Free energy of an eight-vertex model on the square lattice

Each edge of the infinite square lattice is empty (0) or carries a bond (1). A vertex has Boltzmann weight 2 with no bond; 1 with two bonds in line or four bonds; 3 with two bonds at a right angle; and is otherwise forbidden. Bound κ = lim Z^(1/N), where Z sums these weights on a rectangle of N vertices, with the outgoing edges free. The free energy per vertex is −kT ln κ.

Bounds are rounded outwards (lower ones down, upper ones up), and the gaps between them come from the printed numbers.

Let λₙ and μₙ be the growth factors of Z per row on an open strip and on a cylinder, with rows of n vertices. Building Z column by column instead uses a matrix S that is symmetric, because the weights are mirror symmetric. Rayleigh's principle for S, with half of a strip as trial vector, gives κ^(n−m) ≥ λₙ/λₘ for even m < n, and tr Sⁿ gives κⁿ ≤ μₙ for even n (Calkin–Wilf).

Each growth factor is the top eigenvalue of a transfer matrix T, in which a row stands for the n edges that lead to the next. Rows equivalent under spatial symmetry form one class. Entry (i, j) sums the weights of all rows of class j that can follow one of class i. Rows that are forbidden, or that nothing can follow, are left out.

With no vertices a row is one free edge, so λ₀ = 2.
Strip of 1, on 0, 1: T = [3 6; 6 2], so λ₁ = (5 + √145)/2 ≈ 8.5208.
Strip of 2, on 00, 01, 11: T = [5 18 18; 9 21 6; 18 12 2] has the characteristic factor x³ − 28x² − 401x + 3390, so λ₂ ≈ 36.450.
Cylinder of 2, joined both ways round, on 00, 01, 11: T = [5 0 18; 0 21 0; 18 0 2] has the characteristic factor x² − 7x − 314, so μ₂ = (7 + 3√145)/2 ≈ 21.562.
Strip of 3, on 000, 001, 010, 011, 101, 111: T = [9 30 12 54 27 54; 15 32 27 63 9 18; 12 54 5 18 54 18; 27 63 9 21 18 6; 27 18 54 36 3 6; 54 36 18 12 6 2] maps (47, 43, 42, 39, 39, 36) to (7320, 6671, 6552, 6093, 6048, 5616), so 6048/39 ≤ λ₃ ≤ 6093/39. Numerically, λ₃ ≈ 155.67.
Cylinder of 3, on 000, 001, 011, 111: T = [9 0 81 0; 0 59 0 18; 27 0 39 0; 0 54 0 2] has the characteristic factor x² − 48x − 1836, so μ₃ = 24 + 6√67 ≈ 73.112.
Strip of 4, on 0000, 0001, 0010, 0011, 0101, 0110, 0111, 1001, 1011, 1111: T = [17 54 36 90 72 45 162 45 162 162; 27 54 81 96 93 81 189 15 54 54; 18 81 54 96 96 12 54 81 189 54; 45 96 96 167 54 27 63 27 63 18; 36 93 96 54 167 27 63 27 63 18; 45 162 24 54 54 5 18 162 108 18; 81 189 54 63 63 9 21 54 36 6; 45 30 162 54 54 162 108 5 18 18; 81 54 189 63 63 54 36 9 21 6; 162 108 108 36 36 18 12 18 12 2] maps (57, 52, 51, 47, 46, 47, 43, 47, 43, 40) to (37797, 34389, 33900, 31462, 30680, 31222, 28710, 31396, 28575, 26510), so 34389/52 ≤ λ₄ ≤ 31462/47. Numerically, λ₄ ≈ 665.28.
Cylinder of 4, on 0000, 0001, 0011, 0101, 0111, 1111: T = [17 0 180 72 0 162; 0 135 0 0 243 0; 45 0 221 54 0 18; 36 0 108 167 0 18; 0 243 0 0 57 0; 162 0 72 36 0 2] has the characteristic factor x⁴ − 407x³ − 399x² + 9609187x − 654379574, so μ₄ ≈ 342.56.

Each eigenvalue lies between a Rayleigh quotient and the largest ratio (Tv)ᵢ/vᵢ of a positive vector (Collatz–Wielandt), and what follows uses those enclosures unrounded, or the exact values. The table skips some odd n, takes the best m, and gives the least gap so far in ln κ over the estimated entropy, Δ ≈ 0.591 per vertex.
n | m | κ ≥ | κ ≤ | gap/Δ | time
1 | 0 | 4.2603 | – | – | <0.01 s
2 | 0 | 4.2690 | 4.6436 | 14% | <0.01 s
3 | 2 | 4.2708 | – | 14% | <0.01 s
4 | 2 | 4.2722 | 4.3022 | 1.2% | <0.01 s
5 | 4 | 4.2725 | – | 1.2% | <0.01 s
6 | 4 | 4.2727 | 4.2760 | 0.13% | <0.01 s
8 | 6 | 4.27281 | 4.27322 | 0.016% | <0.01 s
10 | 8 | 4.272830 | 4.272884 | 0.0021% | 0.02 s
12 | 10 | 4.2728326 | 4.2728400 | 0.00029% | 0.05 s
14 | 12 | 4.2728329 | 4.2728340 | 4.4×10⁻⁵% | 0.2 s
16 | 14 | 4.27283297 | 4.27283313 | 6.3×10⁻⁶% | 0.9 s

Parity matters here: λ₂/λ₁ = 4.2778 exceeds κ and μ₃^(1/3) = 4.181 is below κ.

Altogether 1.452277066 ≤ ln κ ≤ 1.452277104. With all weights raised to the powers 1 ∓ 0.0005, μ₁₆ gives κ ≤ 4.27099289 and κ ≤ 4.27467434. As ln κ is convex in that power, chords to κ ≥ 4.27283297 bound its slope, the mean log weight per vertex: 0.86147 ≤ ⟨ln w⟩ ≤ 0.86172. So the entropy has 0.59055 ≤ ln κ − ⟨ln w⟩ ≤ 0.59081.